Counting the bound states of a well between two plateaus

A particle on the line has H = −d²/dx² + V with V = tanh⁴x + 8 tanh²x − 9 tanh x (ħ²/2m = 1). How many levels E₀ < E₁ < … lie below the continuum? Also enclose the highest of them.

Bounds are rounded outwards (lower ones down, upper ones up). Gaps and percentages come from the rounded numbers as printed.

Put t = tanh x ∈ (−1, 1), so that t′ = 1 − t² and V = t⁴ + 8t² − 9t, which tends to 18 on the left and 0 on the right. The continuum starts at 0, which is also the min–max value of any level that doesn't exist.

The Rosen–Morse potential V₀ = 12t² − 9t has levels eₙ = 12 − (3 − n)² − (81/4)/(3 − n)² while 3 − n > 3√2/2, and a continuum from 3. Since
  V − V₀ + 3 = t⁴ − 4t² + 3 = (1 − t²)(3 − t²) ≥ 0
min–max gives E₁ ≥ 3 − 3 = 0. So there is at most one level.

Take ψ = φ = e^(7x/4) (sech x)^(5/2), so that ψ′/φ = 7/4 − 5t/2. Averaging over the normalized φ², (n + 5)⟨tⁿ⁺¹⟩ = n⟨tⁿ⁻¹⟩ + (7/2)⟨tⁿ⟩, so ⟨t⟩ = 7/10, ⟨t²⟩ = 23/40 and ⟨t⁴⟩ = 549/1280. Then
  kinetic = ⟨25t²/4 − 35t/4 + 49/16⟩ = 115/32 − 49/8 + 49/16 = 17/32
  potential = ⟨t⁴ + 8t² − 9t⟩ = 549/1280 + 23/5 − 63/10 = −1627/1280
and E₀ ≤ 17/32 − 1627/1280 = −947/1280 < −0.7398. That is below 0, so the count is exactly one.

For real W(x), integrating ‖ψ′ + Wψ‖² by parts gives H = A†A + U, with A = d/dx + W and U = V + W′ − W². As A†A ≥ 0, E₀ ≥ inf U, and a number lies under U if the difference can be written with no negative term. With W = kt² + bt + a, U = (1 − k²)t⁴ − (2bk + 2k)t³ + (−2ak − b² − b + 8)t² + (−2ab + 2k − 9)t + b − a², and inf U is largest near a = −1.76, b = 2.34 and k = 0.274. For W = 7t²/25 + 233t/100 − 7/4,
  W′ = −14t³/25 − 233t²/100 + 14t/25 + 233/100 and W² = 49t⁴/625 + 1631t³/1250 + 44489t²/10000 − 1631t/200 + 49/16
  U = 576t⁴/625 − 2331t³/1250 + 12211t²/10000 − 57t/200 − 293/400
  U + 379/500 = (t − 5/6)²[(576/625)(t − 137/768)² + 483/128000] + (181/72000 − 3t/2000) ≥ 0
so E₀ ≥ −379/500 = −0.758.

So −0.7580 ≤ E₀ ≤ −0.7398, a gap of 2.4% of its binding energy. Numerically (uncertified) E₀ ≈ −0.74365. On the same scale the lower bound misses it by 1.9%, and the upper by 0.52%.